Casimir bounds for Cu₈Ni₂ as a 2×5 grid

Sites 1, 3, 4, 5, 6, 8, 9, 10 are Cu²⁺ (s = 1/2); sites 2, 7 are Ni²⁺ (s = 1). H = Σ J Sᵢ·Sⱼ over 13 bonds (model values, cm⁻¹):
J = 40 on 1–2, 2–3, 6–7, 7–8
J = 30 on 1–6, 3–4, 3–8, 4–5, 4–9, 5–10, 8–9, 9–10
J = 12 on 2–7
Bound E₀, the lowest of its 2304 energies, by splitting H into solvable pieces.

Bounds are rounded outwards (lower ones down, upper ones up). Gaps, the slack and its shares come from the printed numbers.

If H is a sum of pieces, E₀ is at least the sum of their lowest eigenvalues. S(A) sums the spins on the sites A, so S(A)² = Σ s(s+1) + 2Σ Sᵢ·Sⱼ. Two such spins of sizes a and b, coupled to c (written a ⊗ b → c), have S(A)·S(B) = [c(c+1) − a(a+1) − b(b+1)]/2. Images are under (1 6)(2 7)(3 8)(4 9)(5 10).

Minimizing each bond, E₀ ≥ −4×40×(1/2)×(1 + 1) − 8×30×(1/2)×(1/2 + 1) − 12×1×(1 + 1) = −364. That would need S₂·S(1,3,7) = −2×1 − 2 = −4, below its minimum −3.

A star is a site with some of its neighbours. A linear program shares the couplings among stars:
  6 S₂·S(1,3,7) ≥ −6×1×(2 + 1) = −18; likewise S₇·S(2,6,8)
  15 S₃·S(2,4,8) ≥ −15×(1/2)×(2 + 1) = −22.5; likewise S₈·S(3,7,9)
  15 S₄·S(3,5,9) ≥ −15×(1/2)×(3/2 + 1) = −18.75; likewise S₉·S(4,8,10)
  15 S₁·S(2,6) ≥ −15×(1/2)×(3/2 + 1) = −18.75; likewise S₆·S(1,7)
  19 S₂·S(1,3) ≥ −19×1×(1 + 1) = −38; likewise S₇·S(6,8)
  15 S₅·S(4,10) ≥ −15×(1/2)×(1 + 1) = −15; likewise S₁₀·S(5,9)
Pairs in several pieces get their full J: 19 + 15 + 6 = 40 on 1–2, 2–3; 2×15 = 30 on 1–6, 3–4, 3–8, 4–5, 4–9, 5–10; 2×6 = 12 on 2–7 (and pairs equivalent by symmetry). So E₀ ≥ −2×18 − 2×22.5 − 2×18.75 − 2×18.75 − 2×38 − 2×15 = −262. Bicliques such as S(1,7)·S(2,6) gain nothing.

Any state's mean energy bounds E₀ from above. A collinear state with 2, 4, 6, 8, 10 down satisfies every bond and gives −4×20 − 12 − 8×7.5 = −152. In a coupled state Sᵢ acts as gᵢS(A) (projection theorem), with g = 1 at first. Joining A to B adds the energy K times the product S(A)·S(B), where K = Σ J gᵢgⱼ over the bonds between them:
  Align S(1,7) to 3/2: g = 1/3 for s = 1/2 and 2/3 for s = 1.
  Align S(2,8) to 3/2: g = 1/3 for s = 1/2 and 2/3 for s = 1.
  Align S(4,10) to 1: g = 1/2.
  Align S(5,9) to 1: g = 1/2.
  S(2,8) with S₃, 3/2 ⊗ 1/2 → 1: product (2 − 3.75 − 0.75)/2 = −1.25, K = 40×(2/3) + 30×(1/3) = 110/3, energy −275/6; g scales by (3.75 − 1.25)/2 = 5/4 and −1/4.
  S(4,10) with S(5,9), 1 ⊗ 1 → 0: product (0 − 2 − 2)/2 = −2, K = 4×30×(1/2)×(1/2) = 30, energy −60.
  S(2,3,8) with S₆, 1 ⊗ 1/2 → 3/2: product (3.75 − 2 − 0.75)/2 = 0.5, K = 0, energy 0; g scales by (2 + 0.5)/3.75 = 2/3 and 1/3.
  S(1,7) with S(2,3,6,8), 3/2 ⊗ 3/2 → 0: product (0 − 3.75 − 3.75)/2 = −3.75, K = 40×(1/3)×(5/9) + 30×(1/3)×(1/3) + 12×(5/9)×(2/3) + 40×(1/3)×(2/3) + 40×(5/18)×(2/3) = 850/27, energy −2125/18.
So E₀ ≤ −275/6 − 60 − 2125/18 = −2015/9, with S = 0.

method | certified E₀ | relative gap to −239.99
13 bonds | ≥ −364.00 | 52%
+ 28 stars | ≥ −262.00 | 9.2%
+ 4 bicliques | ≥ −262.00 | 9.2%
+ mixtures of S(A)², S(B)², S(A)·S(B) (0.3 s) | ≥ −262.00 | 9.2%
SDP, ⟨O†O⟩ ≥ 0 for O linear in the spins (25 moments, <0.1 s) | ≥ −399.96 | 67%
SDP, O quadratic (392 moments, 0.3 s) | ≥ −240.69 | 0.29%
collinear | ≤ −152.00 | 37%
coupled | ≤ −223.88 | 6.7%
diagonalization (blocks ≤ 145, <0.1 s) | −240.00 to −239.99 | 0

Uncertified ⟨Sᵢ·Sⱼ⟩, averaged over images, in the ground state (coupled state in brackets): −0.913 (−0.764) on 1–2, −0.275 (−0.417) on 1–6, −0.863 (−0.764) on 2–3, −0.975 (−1.389) on 2–7, −0.215 (0.000) on 3–4, −0.272 (−0.417) on 3–8, −0.458 (−0.500) on 4–5, −0.462 (−0.500) on 4–9, −0.520 (−0.500) on 5–10. The last split's slack, −239.99 + 262 = 22.01, divides among its pieces by how far their means in that state (from unrounded correlations) exceed their minima:
piece | mean | minimum | share with images
19 S₂·S(1,3) | −33.74 | −38 | 39%
15 S₃·S(2,4,8) | −20.25 | −22.5 | 20%
15 S₄·S(3,5,9) | −17.03 | −18.75 | 16%
6 S₂·S(1,3,7) | −16.5 | −18 | 14%
15 S₁·S(2,6) | −17.82 | −18.75 | 8%
15 S₅·S(4,10) | −14.67 | −15 | 3%

Diagonalization finds S = 0 for the ground state. It puts other total spins, led by 1, above −216.86, so at least 23.13 cm⁻¹ higher.